Raising a lower bound with batches of operators: the valence electrons of AsS at 3.85 Å

AsS, with its nuclei 3.85 Å apart along z. We keep 11 electrons in 8 localized ROHF/def2-SVP orbitals of the doublet, and freeze the other 38. Filled in the mean field: 1 = pz(As), 2 = s(S), 3 = s(As), 4 = px(S), 5 = py(S). Half filled: 6 = px(As). Empty: 7 = py(As), 8 = pz(S).

Let a_p and b_p remove an up and a down electron from orbital p, and E_pq = a_p†a_q + b_p†b_q. Then H = Σ h_pq E_pq + ½ Σ (pq|rs) (E_pq E_rs − δ_qr E_ps) is defined by these rounded integrals, with h_pq = h_qp and (pq|rs) = (qp|rs) = (rs|pq). Any others are set to zero. That can drop small repulsion integrals. With that and the rounding, this H is only a model of the active space. Energies are in millihartree.
h11 = −2614, h22 = −3779, h33 = −3045, h44 = −3214, h55 = −3213, h66 = −2533, h77 = −2521, h88 = −3240, h12 = −37, h13 = −136, h18 = 129, h23 = 2, h28 = 106, h38 = −26, h46 = 14, h57 = 21
(11|11) = 371, (11|22) = 155, (11|33) = 385, (11|44) = 151, (11|55) = 151, (11|66) = 338, (11|77) = 335, (11|88) = 172, (22|22) = 522, (22|33) = 137, (22|44) = 476, (22|55) = 476, (22|66) = 133, (22|77) = 133, (22|88) = 468, (33|33) = 449, (33|44) = 135, (33|55) = 135, (33|66) = 399, (33|77) = 395, (33|88) = 154, (44|44) = 476, (44|55) = 422, (44|66) = 132, (44|77) = 132, (44|88) = 416, (55|55) = 476, (55|66) = 132, (55|77) = 132, (55|88) = 415, (66|66) = 395, (66|77) = 347, (66|88) = 147, (77|77) = 388, (77|88) = 147, (88|88) = 460
(12|12) = 3, (13|13) = 82, (16|16) = 22, (17|17) = 21, (18|18) = 20, (24|24) = 105, (25|25) = 105, (28|28) = 101, (36|36) = 86, (37|37) = 84, (38|38) = 4, (45|45) = 27, (48|48) = 26, (58|58) = 26, (67|67) = 23
(11|18) = 40, (11|28) = −24, (11|38) = 8, (11|46) = 3, (11|57) = 4, (22|12) = 3, (22|13) = 24, (22|18) = −58, (22|28) = 2, (22|38) = −4, (22|46) = −7, (22|57) = −10, (33|12) = −2, (33|13) = −3, (33|18) = 49, (33|28) = −21, (33|38) = 12, (33|46) = 4, (33|57) = 5, (44|12) = 3, (44|13) = 23, (44|18) = −49, (44|38) = −3, (44|46) = −7, (44|57) = −8, (55|12) = 3, (55|13) = 23, (55|18) = −49, (55|38) = −3, (55|46) = −6, (55|57) = −10, (66|13) = −2, (66|18) = 40, (66|28) = −19, (66|38) = 10, (66|46) = 4, (66|57) = 5, (77|13) = −2, (77|18) = 39, (77|28) = −19, (77|38) = 9, (77|46) = 4, (77|57) = 5, (88|12) = 5, (88|13) = 26, (88|18) = −54, (88|28) = −2, (88|38) = −3, (88|46) = −6, (88|57) = −7
(12|13) = 2, (12|18) = −2, (12|28) = −17, (13|18) = −6, (13|23) = −2, (13|28) = −6, (13|38) = 17, (14|48) = −5, (15|58) = −5, (16|24) = 2, (16|68) = 5, (17|25) = 2, (17|78) = 5, (18|38) = 2, (18|46) = 2, (18|57) = 2, (23|28) = −2, (24|26) = −2, (24|36) = 3, (25|27) = −3, (25|37) = 3, (35|37) = 2, (36|68) = 3, (37|78) = 3

E₀ is the lowest energy of this finite-basis H for 11 electrons with total spin 1/2. ⟨H⟩ is linear in the moments γ_pq = ⟨E_pq⟩ and Γ(pq|rs) = ⟨E_pq E_rs⟩ − δ_qr γ_ps, the spin-free one- and two-electron reduced density matrices (RDMs). As H is real, we can take the state to be real, with γ_pq = γ_qp and Γ(pq|rs) = Γ(rs|pq) = Γ(qp|sr). Minimizing ⟨H⟩ over all values of the moments that meet a chosen set of necessary conditions is a semidefinite program, and gives a lower bound (the variational 2-RDM method, or bootstrap).

Our operators are the excitations E_pq, the triplet excitations M_pq = √6 b_p†a_q, the singlet pairs S_pq = b_q a_p + b_p a_q, the triplet pairs T_pq = √6 a_q a_p, the hole pairs S† and T†, and c_p = √2 a_p and c†. The square roots only clear fractions. Averaging a state over all directions of its spin leaves γ and Γ unchanged, so we always do so, for trial states too. Then γ and Γ determine the averages of our operators' products.

The N-representability conditions that we impose are:
- Sum rules, two for the number of electrons and one for the total spin: Σ γ_pp = 11, Σ_r Γ(pq|rr) = 10γ_pq and Σ Γ(pq|qp) = −40.
- Box bounds: 0 ≤ γ_pp ≤ 2, 0 ≤ Γ(pp|qq) ≤ 4, and any other γ is within ±1 and Γ within ±2.
- ⟨A†A⟩ ≥ 0 for each single operator A above.
- The square O†O has ⟨O†O⟩ ≥ 0 for every real combination O of the operators in a chosen basis, so that their moment matrix ⟨A†B⟩ is positive semidefinite. It has a block for each type of operator, and the constant 1 counts as type E. Complete blocks give the P (S, T), Q (S†, T†) and G (E, M) conditions.

This H is small enough to diagonalize, so we do that first. To make a trial state, we take the main kets of the exact lowest state, and optimize and round their amplitudes. This trial state, which we don't normalize, gives an upper bound. In its kets, pq creates the singlet pair a_p†b_q† + a_q†b_p†, pp creates a_p†b_p†, and a lone p creates a_p†.
ψ = 50|11 22 33 44 57 6⟩ + 47|15 22 33 44 78 6⟩ + 46|22 33 44 57 68 1⟩ + 45|18 22 33 44 56 7⟩ + 25|11 22 33 44 67 5⟩ − 14|22 33 44 57 88 6⟩ − 8|18 22 33 44 55 6⟩ − 7|22 33 44 67 88 5⟩ + 4|11 22 33 44 55 6⟩ − 4|16 22 33 44 55 8⟩ + 2|11 28 33 44 57 6⟩ − |11 22 44 57 88 6⟩ + |11 25 33 44 68 7⟩ + |11 33 44 56 78 2⟩ − |15 22 37 44 88 6⟩
Its energy is U ≈ −20120.509. The orbitals hold 1.08, 2.00, 2.00, 2.00, 1.00, 1.00, 1.00 and 0.92 electrons. By the gap we mean U minus the lower bound, and by a gain or loss a rise or fall of the lower bound. We also solve with complete blocks beforehand, and use that bound and E₀ to judge our progress and decide when to stop.

We start with these operators in the basis:
Complete blocks: S, S†, T, T†
The bound is then −20870.

For a large molecule, one solve for each operator is too slow, so here we add batches of up to 10. A candidate is an operator or small group that would give its block a negative eigenvalue at the minimizer, and its square is that of the lowest eigenvector. In each round we shortlist up to 80 candidates, by cheap estimates that use ψ. Choices are made before rounding, and ties or very near ties are broken arbitrarily. Gains, losses and computed bounds follow from the rounded gaps, so a very small gain or loss shows as zero. Moments, matrix entries, weights and other diagnostics are each rounded from unrounded values, so they can disagree in the last digits, or show as zero when small. Numbers are computed in floating point unless they are called proved. Proved bounds are rounded outwards, and the windows between them come from the printed numbers. By the minimizer we mean the optimal moments, taken near their analytic centre if they aren't unique.

If a square averages to −v at the minimizer, forcing it up to zero should raise the bound by about kv²/2, where k is its stiffness. A new operator often gains more than that, since it allows other squares too. One extra solve gives the stiffness of every square: 1/k = gᵀ(∇²Φ)⁻¹g, where g is the gradient of that average with respect to the independent moments, and Φ = −μ Σ log det is the interior-point solver's barrier, summed over the blocks and scalar inequalities, at the central path's point with μ = gap/200.

Candidates can overlap, if they push the minimizer the same way. With C_ij = g_iᵀ(∇²Φ)⁻¹g_j, the overlap of two is C_ij/√(C_ii C_jj), and a batch's joint estimate is the maximum of w·v − wᵀCw/2 over weights w ≥ 0. We fill batches in several ways: by violation per operator, by estimate per operator, by whatever adds most to the joint estimate per operator, and by estimate within each of the two most promising blocks, if that gives a full batch that is new. To offset the factors √6, we divide the violations in blocks M, T and T† by 3 before comparing them. We then solve again for each batch and keep the best. The gains of single candidates and pairs are shown only for comparison, and the pairs are mostly those with the lowest and highest overlaps.

The dual solution is a certificate: it writes ⟨H⟩ as the bound plus nonnegative terms, such as weighted squares. A term's slack is its value in ψ, so the slacks add up to the gap and show where the bound, or ψ, falls short. In a tight certificate, an operator's square can therefore have a large weight only if the operator nearly annihilates ψ. A certificate's split into squares isn't unique, so squares that we quote in different places can come from different splits.

Round 1. The gap is 749.
Slack in each block or other part of the certificate, leaving out any that rounds to zero: single operators 5, S† 10, T† 734.
The off-diagonal moments that lower the minimizer's energy most, relative to ψ, are Γ(18|22) = 0.11 (−0.47 in ψ; coefficient −116 in ⟨H⟩, counting every term with this moment), Γ(18|44) = 0.21 (−0.47 in ψ; coefficient −98 in ⟨H⟩) and Γ(25|52) = −1.44 (−1.00 in ψ; coefficient 105 in ⟨H⟩).
The candidates in any of the batches:
add | lowest eigenvector of the enlarged matrix | eigenvalue −v | eigenvector's square in ψ | k | kv²/2 | gain
E18, E64 | 0.8 E18 + 0.6 E64 | −0.73 | 1.1 | 25 | 7 | 0
E44, E66, E77, E88 | 0.5 E66 − 0.5 E44 + 0.5 E77 − 0.5 E88 | −2.1 | 0.21 | 160 | 353 | 84
E46, E57 | 0.7 E46 − 0.7 E57 | −0.83 | 0.64 | 24 | 8 | 0
M14, M68 | 0.7 M14 − 0.7 M68 | −1.4 | 1.7 | 8.9 | 9 | 0
M15, M78 | 0.7 M15 − 0.7 M78 | −1.3 | 0.62 | 9.0 | 8 | 0
M18, M75 | 0.8 M18 − 0.6 M75 | −1.2 | 0.63 | 9.0 | 6 | 0
M51, M87 | 0.7 M87 − 0.7 M51 | −1.2 | 0.86 | 9.0 | 6 | 0
M57, M81 | 0.8 M57 − 0.5 M81 | −1.3 | 0.77 | 10 | 8 | 0
Some pairs of them:
one | other | overlap | gain from both
E44, E66, E77, E88 | M57, M81 | −0.07 | 84
M15, M78 | M51, M87 | 0.97 | 0
M15, M78 | M57, M81 | −0.09 | 0
M18, M75 | M57, M81 | 0.94 | 0
The batches:
filled by | candidates | sum of estimates | joint estimate | gain
most violated | E44, E66, E77, E88; E46, E57; E18, E64; M14, M68 | 377 | 365 | 148
highest estimates | E44, E66, E77, E88; M14, M68; E46, E57; M57, M81 | 378 | 379 | 99
best joint estimate | E44, E66, E77, E88; M57, M81; E46, E57; M14, M68 | 378 | 379 | 99
block M only | M14, M68; M57, M81; M15, M78; M51, M87; M18, M75 | 37 | 26 | 0
We keep E18, E44, E46, E57, E64, E66, E77, E88, M14 and M68. To see why E66 and E44 go together, note that E66|15 22 33 44 78 6⟩ = 0.5 E44|15 22 33 44 78 6⟩. So this ket of ψ is annihilated by E66 − 0.5 E44. Its square averages to 0 in ψ, against 1.0 for E66 alone. The new certificate has E44 in the square of E44 − 0.99 E66 − 0.93 E77 − 0.78 E18 + …, with weight 50, and its cross terms with E44 supply −78 of the coefficient −98 of Γ(18|44) in ⟨H⟩.

Round 2. The gap is 601.
The candidates in any of the batches:
add | eigenvector | −v | in ψ | k | kv²/2 | gain
1 | 0.4 E44 + 0.4 E88 − 0.3 E18 − 0.7 + … | −0.074 | 0.14 | 5300 | 15 | 43
E11 | 0.6 E11 − 0.5 E44 − 0.4 E88 + 0.2 E77 + … | −1.4 | 0.10 | 240 | 235 | 203
E13 | 0.5 E13 − 0.5 E66 − 0.5 E77 + 0.4 E44 + … | −0.38 | 0.33 | 190 | 14 | 26
E21 | 0.7 E21 + 0.5 E57 − 0.3 E77 + 0.2 E88 + … | −0.065 | 0.42 | 64 | <1 | 1
E22 | 0.6 E22 − 0.5 E44 − 0.5 E88 + 0.2 E18 + … | −0.13 | 0.11 | 560 | 5 | 15
E31 | 0.7 E31 − 0.4 E66 − 0.4 E77 + 0.3 E44 + … | −0.62 | 0.035 | 150 | 29 | 28
E33 | 0.6 E33 − 0.5 E44 − 0.5 E88 + 0.2 E18 + … | −0.38 | 0.050 | 350 | 25 | 43
E55 | 0.7 E55 − 0.5 E66 − 0.5 E77 + 0.2 E44 + … | −1.4 | 0.17 | 200 | 196 | 137
E75 | 0.8 E75 + 0.6 E18 − 0.2 E64 − 0.1 E44 + … | −0.55 | 1.3 | 36 | 5 | 2
E81 | 0.7 E81 + 0.7 E57 − 0.1 E46 − 0.1 E44 + … | −0.57 | 1.3 | 36 | 6 | 8
M18, M64, M75 | 0.7 M75 − 0.6 M18 − 0.5 M64 | −2.3 | 1.2 | 8.4 | 22 | 1
M34 | 0.8 M34 − 0.5 M14 + 0.4 M68 | −0.23 | 0.83 | 12 | <1 | 1
M46, M57, M81 | 0.7 M81 − 0.6 M57 + 0.5 M46 | −2.5 | 0.68 | 8.5 | 27 | 2
M51, M87 | 0.8 M87 − 0.6 M51 | −1.0 | 0.85 | 5.4 | 3 | 1
M61 | 0.9 M14 − 0.5 M68 + 0.1 M61 | −0.038 | 2.3 | 13 | <1 | 0
Some pairs of them:
one | other | overlap | gain from both
1 | E55 | −0.16 | 462
E33 | M61 | 0.04 | 44
E75 | E81 | 0.97 | 9
M18, M64, M75 | M46, M57, M81 | 0.98 | 2
The batches:
filled by | candidates | sum of estimates | joint estimate | gain
most violated | E11; E55; E31; E81; E75; E33; E13; M46, M57, M81 | 537 | 478 | 590
highest estimates | E11; E55; E31; E33; 1; E13; M46, M57, M81; E81 | 547 | 478 | 589
best joint estimate | E11; E55; E33; E31; M51, M87; M46, M57, M81; 1 | 530 | 488 | 570
block E only | E11; E55; E31; E33; 1; E13; E81; E75; E22; E21 | 530 | 466 | 591
block M only | M46, M57, M81; M18, M64, M75; M51, M87; M34; M61 | 52 | 29 | 2
We keep the constant, E11, E13, E21, E22, E31, E33, E55, E75 and E81.

Round 3. The gap is 10.30.
Slack by part: E 1.5, M 0.1, S 0.6, S† 3.5, T† 4.6.
The candidates in any of the batches:
add | eigenvector | −v | in ψ | k | kv²/2 | gain
E16, E84 | 0.9 E16 + 0.5 E84 | −0.21 | 0.27 | 7.1 | 0.16 | 0.18
E28 | 0.7 E28 + 0.4 E44 − 0.3 E11 + 0.3 E55 + … | −0.10 | 0.005 | 490 | 2.5 | 2.63
E38 | 0.7 E38 − 0.4 E44 + 0.3 E66 − 0.3 E55 + … | −0.081 | 0.0052 | 350 | 1.1 | 1.28
E45, E76 | 0.9 E76 − 0.5 E45 | −0.24 | 0.002 | 4.5 | 0.13 | 0.09
E48, E61 | 0.8 E48 + 0.7 E61 | −0.33 | 0.038 | 5.7 | 0.31 | 0.22
E54, E67 | 0.8 E67 − 0.5 E54 | −0.28 | 0.30 | 3.8 | 0.15 | 0.09
E54, E67, E76 | 0.7 E67 − 0.6 E54 − 0.4 E76 | −0.33 | 0.32 | 4.1 | 0.22 | 0.19
E82 | 0.5 E11 − 0.5 E44 − 0.5 E55 − 0.1 E82 + … | −0.013 | 0.017 | 4900 | 0.41 | 1.66
E83 | 0.6 E31 − 0.4 E55 − 0.4 E44 + 0.1 E83 + … | −0.011 | 0.022 | 1400 | 0.08 | 0.85
M24 | 0.9 M68 − 0.4 M24 − 0.3 M14 | −0.0031 | 0.70 | 3.1 | <0.01 | 0.00
M41 | 0.9 M68 − 0.4 M41 − 0.3 M14 | −0.048 | 0.68 | 2.6 | <0.01 | 0.00
M46, M57, M81, M88 | 0.7 M81 − 0.4 M46 − 0.4 M57 + 0.3 M88 | −1.0 | 0.54 | 1.2 | 0.60 | 0.33
M48 | 0.9 M68 − 0.3 M14 − 0.1 M48 | −0.022 | 0.79 | 2.4 | <0.01 | 0.00
M61 | M68 − 0.3 M14 + 0.08 M61 | −0.014 | 0.78 | 2.7 | <0.01 | 0.00
M62 | M68 − 0.3 M14 + 0.07 M62 | −0.014 | 0.82 | 2.4 | <0.01 | 0.00
M63 | M68 − 0.3 M14 − 0.04 M63 | −0.0042 | 0.81 | 2.4 | <0.01 | 0.00
Some pairs of them:
one | other | overlap | gain from both
E28 | E82 | 0.79 | 2.66
E38 | M24 | −0.05 | 1.28
M61 | M63 | 1.00 | 0.00
M62 | M63 | 1.00 | 0.00
The batches:
filled by | candidates | sum of estimates | joint estimate | gain
most violated | E48, E61; E54, E67; E45, E76; E16, E84; E28; E38 | 4.35 | 3.9 | 4.35
highest estimates | E28; E38; E82; E48, E61; M46, M57, M81, M88; E83 | 5.00 | 4.0 | 4.31
best joint estimate | E28; E38; M46, M57, M81, M88; E54, E67, E76; E82 | 4.83 | 4.2 | 4.38
block E only | E28; E38; E82; E48, E61; E83; E54, E67; E16, E84 | 4.71 | 3.9 | 4.32
block M only | M46, M57, M81, M88; M41; M48; M61; M62; M63; M24 | 0.60 | 0.56 | 0.33
We keep E28, E38, E54, E67, E76, E82, M46, M57, M81 and M88.

Round 4. The gap is 5.92.
The candidates in any of the batches:
add | eigenvector | −v | in ψ | k | kv²/2 | gain
E12 | 0.6 E28 − 0.6 E11 − 0.4 E38 + 0.05 E12 + … | −0.0015 | 0.0078 | 5900 | 0.01 | 0.18
E16, E48 | 0.7 E16 + 0.7 E48 | −0.074 | 0.0036 | 5.6 | 0.02 | 0.01
E16, E48, E61, E68 | 0.7 E48 + 0.6 E16 + 0.4 E61 + 0.1 E68 | −0.10 | 0.003 | 7.1 | 0.04 | 0.03
E17, E58 | 0.7 E58 + 0.7 E17 | −0.11 | 0.007 | 5.3 | 0.03 | 0.02
E45, E65 | 0.9 E67 − 0.3 E76 + 0.2 E45 − 0.1 E65 + … | −0.019 | 0.025 | 140 | 0.03 | 0.08
E47, E56 | 0.8 E47 − 0.6 E56 + 0.1 E67 − 0.05 E76 + … | −0.11 | 0.48 | 1.2 | 0.01 | 0.02
E83 | 0.8 E31 − 0.5 E21 − 0.2 E22 + 0.05 E83 + … | −0.0026 | 0.0070 | 2700 | 0.01 | 0.15
M11, M18, M66, M77 | 0.7 M88 − 0.4 M18 + 0.4 M11 + 0.3 M66 + … | −0.81 | 0.76 | 2.8 | 0.92 | 1.04
M11, M66, M77 | 0.8 M88 + 0.4 M11 + 0.3 M66 + 0.3 M77 + … | −0.65 | 0.94 | 2.3 | 0.49 | 0.47
M18 | 0.8 M18 − 0.6 M57 − 0.2 M81 + 0.04 M46 + … | −0.11 | 0.63 | 3.8 | 0.02 | 0.01
M21 | 0.7 M21 + 0.5 M81 − 0.3 M46 + 0.2 M88 + … | −0.028 | 0.24 | 40 | 0.02 | 0.06
M44 | 0.8 M81 + 0.4 M88 − 0.4 M46 − 0.1 M44 + … | −0.021 | 0.58 | 11 | <0.01 | 0.00
M51, M58, M78 | 0.7 M78 + 0.7 M51 + 0.3 M58 | −0.12 | 0.59 | 3.8 | 0.03 | 0.02
M75 | 0.8 M81 + 0.4 M88 − 0.3 M46 − 0.1 M75 + … | −0.031 | 0.61 | 10 | <0.01 | 0.01
Some pairs of them:
one | other | overlap | gain from both
E16, E48, E61, E68 | E17, E58 | −0.19 | 0.07
E16, E48, E61, E68 | M11, M66, M77 | 0.09 | 0.50
M21 | M44 | 0.71 | 0.06
M44 | M75 | 0.89 | 0.02
The batches:
filled by | candidates | sum of estimates | joint estimate | gain
most violated | M11, M66, M77; E47, E56; E17, E58; M18; E16, E48 | 0.57 | 0.57 | 1.11
highest estimates | M11, M18, M66, M77; M21; E17, E58; E45, E65; E83 | 1.01 | 1.0 | 1.37
best joint estimate | M11, M18, M66, M77; E17, E58; E16, E48; E45, E65 | 1.00 | 1.1 | 1.20
block M only | M11, M18, M66, M77; M21; M51, M58, M78; M75; M44 | 0.97 | 0.93 | 1.13
block E only | E17, E58; E45, E65; E83; E16, E48, E61, E68; E12 | 0.12 | 0.11 | 0.44
We keep E17, E45, E58, E65, E83, M11, M18, M21, M66 and M77. The new certificate has E65 in the square of E67 − 0.06 E65 + 0.06 E45 + …, with weight 11.

Round 5. The gap is 4.55.
Slack by part: single operators 0.09, E 0.73, M 1.66, S 0.09, S† 0.89, T† 1.09.
The candidates in any of the batches:
add | eigenvector | −v | in ψ | k | kv²/2 | gain
E12 | 0.7 E11 − 0.6 E28 + 0.2 E33 − 0.05 E12 + … | −0.0013 | 0.0047 | 8000 | 0.01 | 0.12
E16, E48 | 0.7 E16 + 0.7 E48 | −0.16 | 0.004 | 3.8 | 0.05 | 0.03
E25, E51, E71, E78 | 0.7 E71 − 0.6 E58 + 0.4 E25 + 0.2 E78 + … | −0.038 | 0.0010 | 22 | 0.02 | 0.03
E25, E71, E78 | 0.6 E71 − 0.6 E58 + 0.4 E25 + 0.2 E78 + … | −0.033 | 0.0079 | 21 | 0.01 | 0.02
E35 | 0.8 E17 − 0.6 E35 + … | −0.0034 | 0.0046 | 240 | <0.01 | 0.00
E37 | 0.7 E58 + 0.7 E37 − 0.09 E17 | −0.0087 | 0.0040 | 52 | <0.01 | 0.00
E47, E56 | 0.8 E47 − 0.3 E76 − 0.3 E56 + 0.3 E67 + … | −0.038 | 0.12 | 1.9 | <0.01 | 0.02
E56 | 0.9 E76 − 0.4 E67 + 0.1 E56 − 0.09 E45 + … | −0.0028 | 0.011 | 560 | <0.01 | 0.00
E71 | E58 − 0.3 E71 − 0.05 E17 | −0.011 | 0.017 | 31 | <0.01 | 0.00
E71, E78 | 0.8 E58 − 0.6 E71 − 0.2 E78 − 0.03 E17 | −0.026 | 0.010 | 15 | 0.01 | 0.01
E74 | E67 − 0.06 E65 + 0.06 E45 + 0.019 E74 + … | −0.00028 | 0.0059 | 1200 | <0.01 | 0.00
E85 | E17 − 0.1 E85 − 0.08 E58 | −0.0053 | 0.010 | 120 | <0.01 | 0.00
M23 | 0.7 M21 + 0.6 M23 + 0.3 M18 − 0.3 M88 + … | −0.0019 | 0.12 | 900 | <0.01 | 0.01
M27, M51, M58 | 0.9 M27 − 0.3 M51 − 0.1 M58 | −0.018 | 0.069 | 55 | 0.01 | 0.00
M28 | 0.7 M28 − 0.5 M18 + 0.4 M88 + 0.3 M57 + … | −0.011 | 0.34 | 130 | 0.01 | 0.01
M31 | 0.7 M31 − 0.5 M18 + 0.4 M88 + 0.2 M57 + … | −0.020 | 0.33 | 79 | 0.02 | 0.01
M33 | 0.7 M33 − 0.4 M18 + 0.4 M88 − 0.3 M21 + … | −0.0038 | 0.23 | 350 | <0.01 | 0.03
M38 | 0.7 M38 + 0.5 M18 − 0.4 M88 − 0.2 M81 + … | −0.019 | 0.28 | 120 | 0.02 | 0.04
M44 | 0.6 M88 + 0.5 M81 − 0.4 M18 − 0.2 M44 + … | −0.020 | 0.50 | 13 | <0.01 | 0.01
M55 | 0.6 M11 + 0.5 M55 + 0.4 M88 + 0.3 M77 + … | −0.37 | 0.64 | 2.1 | 0.14 | 0.25
Some pairs of them:
one | other | overlap | gain from both
E16, E48 | M28 | −0.10 | 0.05
E71 | M55 | −0.46 | 0.28
E71, E78 | E85 | 0.70 | 0.01
M23 | M33 | 0.81 | 0.04
The batches:
filled by | candidates | sum of estimates | joint estimate | gain
most violated | M55; E16, E48; E47, E56; E71, E78; E37; M44; M31 | 0.22 | 0.28 | 0.49
highest estimates | M55; E16, E48; M38; M31; M28; E12; E25, E71, E78 | 0.26 | 0.30 | 0.49
best joint estimate | M55; E71; E16, E48; M31; E12; E35; M28; E56; E74 | 0.23 | 0.28 | 0.47
block M only | M55; M38; M31; M28; M27, M51, M58; M44; M33; M23 | 0.20 | 0.16 | 0.47
block E only | E16, E48; E12; E25, E51, E71, E78; E56; E37; E85 | 0.08 | 0.08 | 0.18
We keep E12, E16, E25, E48, E71, E78, M28, M31, M38 and M55.

With 50 operators added, the bound is −20124.57 and the gap is 4.06. We stop here, because little is left to gain in this way.

To judge what completing one block would gain, we can add up kv²/2 over the negative eigenvectors that it would have at the last minimizer:
block | lowest eigenvalue | Σ kv²/2 | gain
E | −0.075 | 0.07 | 0.15
M | −0.11 | 0.11 | 0.38
Completing every block, which gives all of P, Q and G, would leave a gap of 3.48. Adding the T1 and T2 conditions as well, ⟨O†O + OO†⟩ ≥ 0 for every cubic O, would leave 0.669.

Call an orbital full if it holds over 1.5 electrons in ψ, empty if under 0.5, and otherwise half-full. This is what the bound loses when a whole class of operators is taken out of the basis, leaving aside the constant and any linear operators:
block | takes electrons from | puts them into | operators | loss
E | half-full | half-full | 17 | 743
E | full | half-full | 6 | 0.88
E | half-full | full | 8 | 6.45
E | full | full | 3 | 294.3
M | half-full | half-full | 9 | 1.53
M | full | half-full | 1 | 0.00
M | half-full | full | 5 | 0.47
S | half-full, half-full | – | 15 | 2.19
S | full, half-full | – | 15 | 0.08
S | full, full | – | 6 | 0.00
S† | – | half-full, half-full | 15 | 363
S† | – | full, half-full | 15 | 35.0
S† | – | full, full | 6 | 406
T | full, half-full | – | 15 | 0.00
T | half-full, half-full | – | 10 | 0.00
T | full, full | – | 3 | 0.00
T† | – | full, half-full | 15 | 35.8
T† | – | half-full, half-full | 10 | 12.55
T† | – | full, full | 3 | 28.2

The sum-of-squares certificate for the conditions that we chose, rounded to rational numbers and verified in exact arithmetic, proves E₀ ≥ −20124.57. These are some of its main squares:
weight | operator | slack
241 | E55 + E44 + 0.97 E88 − 5.77 + … | 0.27
105 | S22† + 0.25 S44† + 0.25 S55† + 0.24 S88† + … | 0.18
25 | S58† − 0.23 S15† − 0.04 S17† + 0.03 S27† + … | 0.07
23 | E11 + 0.45 E33 + 0.24 E18 − 2.39 + … | 0.09
16 | S16 + 0.28 S68 − 0.03 S26 + … | 0.02
15 | S17 + 0.28 S78 − 0.03 S27 + … | 0.01
Since S22† puts an electron into the nearly full s(S), it nearly annihilates ψ, and its square averages to about 0 there.

With the trial state, we have proved −20124.57 ≤ E₀ ≤ −20120.50, a window of 4.07. Our earlier diagonalization gave E₀ ≈ −20120.97, so the lower bound is off by 3.60 and the upper by 0.47.